Completing the square for a quartic single well

(a) A particle on the line has H = −d²/dx² + V with V = x⁴/4 − x³/4 (ħ²/2m = 1). E₀ is its lowest energy. Bound E₀ from below by factorizing H, and from above by a trial state.
(b) As in (a), with V = x⁴/4 − x³.

Bounds are rounded outwards (lower ones down, upper ones up). Gaps, and the percentages by which bounds miss, come from the rounded numbers as printed.

(a) For real W(x), integrating ‖ψ′ + Wψ‖² by parts gives H = A†A + U, with A = d/dx + W and U = V + W′ − W². As A†A ≥ 0, E₀ ≥ inf U, and a number lies under U if the difference can be written with no negative term.

With W = ax, U = x⁴/4 − x³/4 − a²x² + a, and inf U is largest near a = 0.425. For W = x/2,
  W′ = 1/2 and W² = x²/4
  U = x⁴/4 − x³/4 − x²/4 + 1/2
  U − 1/5 = x⁴/4 − x³/4 − x²/4 + 3/10 = (1/4)(x² − x/2 − 3/4)² + (1/16)(x − 3/2)² + 3/160 ≥ 0
so E₀ ≥ 1/5 = 0.2.

With W = bx + a, U = x⁴/4 − x³/4 − b²x² − 2abx + b − a², and inf U is largest near a = −0.172 and b = 0.581. For W = 3x/5 − 1/5,
  W′ = 3/5 and W² = 9x²/25 − 6x/25 + 1/25
  U = x⁴/4 − x³/4 − 9x²/25 + 6x/25 + 14/25
  U − 7/20 = x⁴/4 − x³/4 − 9x²/25 + 6x/25 + 21/100 = (1/4)(x² − x/2 − 7/8)² + (17/2800)(x + 7/4)² + x²/112 ≥ 0
so E₀ ≥ 7/20 = 0.35.

Upper bound. The mean energy of any trial state is at least E₀. Take ψ = φ = e^(−5(x − 1/3)²/12), so that ψ′/φ = 5/18 − 5x/6. Averaging over the normalized φ², x is Gaussian with mean 1/3 and variance 3/5, so ⟨x⟩ = 1/3, ⟨x²⟩ = 32/45, ⟨x³⟩ = 86/135 and ⟨x⁴⟩ = 3022/2025. Then
  kinetic = ⟨25x²/36 − 25x/54 + 25/324⟩ = 40/81 − 25/162 + 25/324 = 5/12
  potential = ⟨x⁴/4 − x³/4⟩ = 1511/4050 − 43/270 = 433/2025
and E₀ ≤ 5/12 + 433/2025 = 5107/8100 < 0.631.

So 0.350 ≤ E₀ ≤ 0.631, a gap of 44% of the zero-point energy (0.636). Numerically (uncertified) E₀ ≈ 0.6096. On the same scale the lower bounds 0.200 and 0.350 miss it by 64% and 41%, and the upper by 3.4%. In the numerical state, and for the last W, ⟨A†A⟩ makes up 18% of E₀ − 7/20 and ⟨U − 7/20⟩ the other 82%.

(b) With W = ax², U = (1/4 − a²)x⁴ − x³ + 2ax, and inf U is largest near a = 0.0367. For W = x²/20,
  W′ = x/10 and W² = x⁴/400
  U = 99x⁴/400 − x³ + x/10
  U + 267/40 = 99x⁴/400 − x³ + x/10 + 267/40 = (x − 3)²[(99/400)(x + 97/99)² + 817/6600] + (289/900)(x − 111/34)² ≥ 0
so E₀ ≥ −267/40 > −6.68.

With W = bx² + a, U = (1/4 − b²)x⁴ − x³ − 2abx² + 2bx − a², and inf U is largest near a = −2.26 and b = 0.276. For W = 4x²/15 − 67/30,
  W′ = 8x/15 and W² = 16x⁴/225 − 268x²/225 + 4489/900
  U = 161x⁴/900 − x³ + 268x²/225 + 8x/15 − 4489/900
  U + 233/45 = (x − 3)²[(161/900)(x + 33/161)² + 197/14490] ≥ 0
so E₀ ≥ −233/45 > −5.18.

Upper bound. Take ψ = φ = e^(−(x − 17/6)²), so that ψ′/φ = 17/3 − 2x. Averaging over the normalized φ², x is Gaussian with mean 17/6 and variance 1/4, so ⟨x⟩ = 17/6, ⟨x²⟩ = 149/18, ⟨x³⟩ = 1343/54 and ⟨x⁴⟩ = 49685/648. Then
  kinetic = ⟨4x² − 68x/3 + 289/9⟩ = 298/9 − 578/9 + 289/9 = 1
  potential = ⟨x⁴/4 − x³⟩ = 49685/2592 − 1343/54 = −14779/2592
and E₀ ≤ 1 − 14779/2592 = −12187/2592 < −4.70.

So −5.18 ≤ E₀ ≤ −4.70, a gap of 24% of the zero-point energy (2.02). Numerically (uncertified) E₀ ≈ −4.732. On the same scale the lower bounds −6.68 and −5.18 miss it by 96% and 22%, and the upper by 1.6%. In the numerical state, and for the last W, ⟨A†A⟩ makes up 10% of E₀ + 233/45 and ⟨U + 233/45⟩ the other 90%.